80 spins with all-to-all anisotropic exchange: bounds from sums of squares

80 spins ½ in a fully symmetric state have antiferromagnetic couplings along x and ferromagnetic ones along y, in a field (0, 0, 120). On the 81 states of S = 40, with [S_x, S_y] = iS_z,
H = S_x² − S_y² − 120 S_z.
Bound the lowest eigenvalue E.

Bounds are rounded outwards (lower ones down, upper ones up). Gaps come from the printed numbers, unless stated otherwise.

A coherent state along the unit vector n has ⟨S_x²⟩ = 1580 n_x² + 20, so ⟨H⟩ = 1580 n_x² − 1580 n_y² − 4800 n_z. At n = (0, 0, 1), E ≤ −4800.0. At the unrounded minimum the curvatures of ⟨H⟩/S are 41.00 and 199.0, so harmonic fluctuations would lower its −4800.00 by (√199.0 − √41.00)²/4, to −4814.84 (uncertified). With m the projection on the unrounded best n, the states m = 39 and 38 lie 120 and 240 above m = 40, and |⟨40|H|38⟩| ≈ 56.2. Mixing m ≥ 38 gives E ≤ −4812.51, m ≥ 36 gives E ≤ −4814.49 and m ≥ 32 gives E ≤ −4814.84.

Berezin–Lieb. H is an integral over coherent-state projectors, which resolve the identity, of a function found by S_x → 41 n_x and S_x² → 41·41.5 n_x² − 20.5. So E is at least that function's minimum on the sphere. The function is 1701.5 n_x² − 1701.5 n_y² − 4920 n_z. Adding 2467.175 (n² − 1) and completing squares, E ≥ −2467.175 − 2460²/2467.175 ≥ −4920.1.

Real squares. Adding 1.48 times the Casimir S_x² + S_y² + S_z² = 1640 gives H + 2427.2 = 2.48 S_x² + 0.48 S_y² + 1.48 S_z² − 120 S_z. Completing each square, E ≥ −2427.2 − 60²/1.48 ≥ −4859.7. Equality would need the sharp values S_x = 0, S_y = 0 and S_z ≈ 40.5, against ΔS_x ΔS_y ≥ |⟨S_z⟩|/2 ≈ 20.25.

Complex squares are positive too, and bring in the commutators:
A = 2.492 S_x + 1.107 iS_y, A†A = 6.210064 S_x² + 1.225449 S_y² − 2.758644 S_z,
B = 1.492 S_z − 59.4465, B†B = 2.226064 S_z² − 177.388356 S_z + 3533.88636225.
With 1.492 times the Casimir,
H + 2446.88 = 2.492 S_x² + 0.492 S_y² + 1.492 S_z² − 120 S_z = A†A/2.492 + B†B/1.492 + r S_y² − 59.4465²/1.492,
where r = 0.492 − 1.107²/2.492 ≈ 0.00025 > 0. So E ≥ −2446.88 − 59.4465²/1.492 ≥ −4815.44.

Diagonalization gives E ≤ −4814.8472, which is about 14.8 below the best coherent state's −4800.00. Gaps are shares of that 14.8. The ground state's unrounded moments give ⟨A†A/2.492⟩ ≈ 0.037, ⟨B†B/1.492⟩ ≈ 0.54 and ⟨r S_y²⟩ ≈ 0.011. The best sums of squares of polynomials of degree d in the spin give these bounds, beside the (uncertified) moments of their dual solutions. Each row has its own certificate, which isn't printed, so d = 1 can beat the rounded squares above.
d | operators | E ≥ | gap | ⟨S_x²⟩ | ⟨S_y²⟩ | ⟨S_z²⟩ | ⟨S_z⟩ | time
1 | 4 | −4815.4252 | 3.9% | 8.85 | 44.80 | 1586.35 | 39.83 | 20 ms
2 | 9 | −4814.8473 | 0.00068% | 9.20 | 43.16 | 1587.64 | 39.84 | 60 ms
exact | – | −4814.8473 | – | 9.20 | 43.16 | 1587.64 | 39.84 | –

For other spins, with the linear terms multiplied by S/40, the energy, that scale and each method's gap are below. The row S = 40 uses the figures above, and the others unrounded ones.
S | E ≤ | scale | Berezin–Lieb | real squares | d = 1 | d = 2
10 | −303.4 | 3.44 | 773% | 326% | 15% | ≤0.01%
20 | −1207.2 | 7.23 | 730% | 310% | 7.7% | ≤0.01%
40 | −4814.8 | 14.8 | 711% | 303% | 3.9% | 0.00068%
80 | −19230.1 | 30.1 | 697% | 297% | 2.0% | ≤0.01%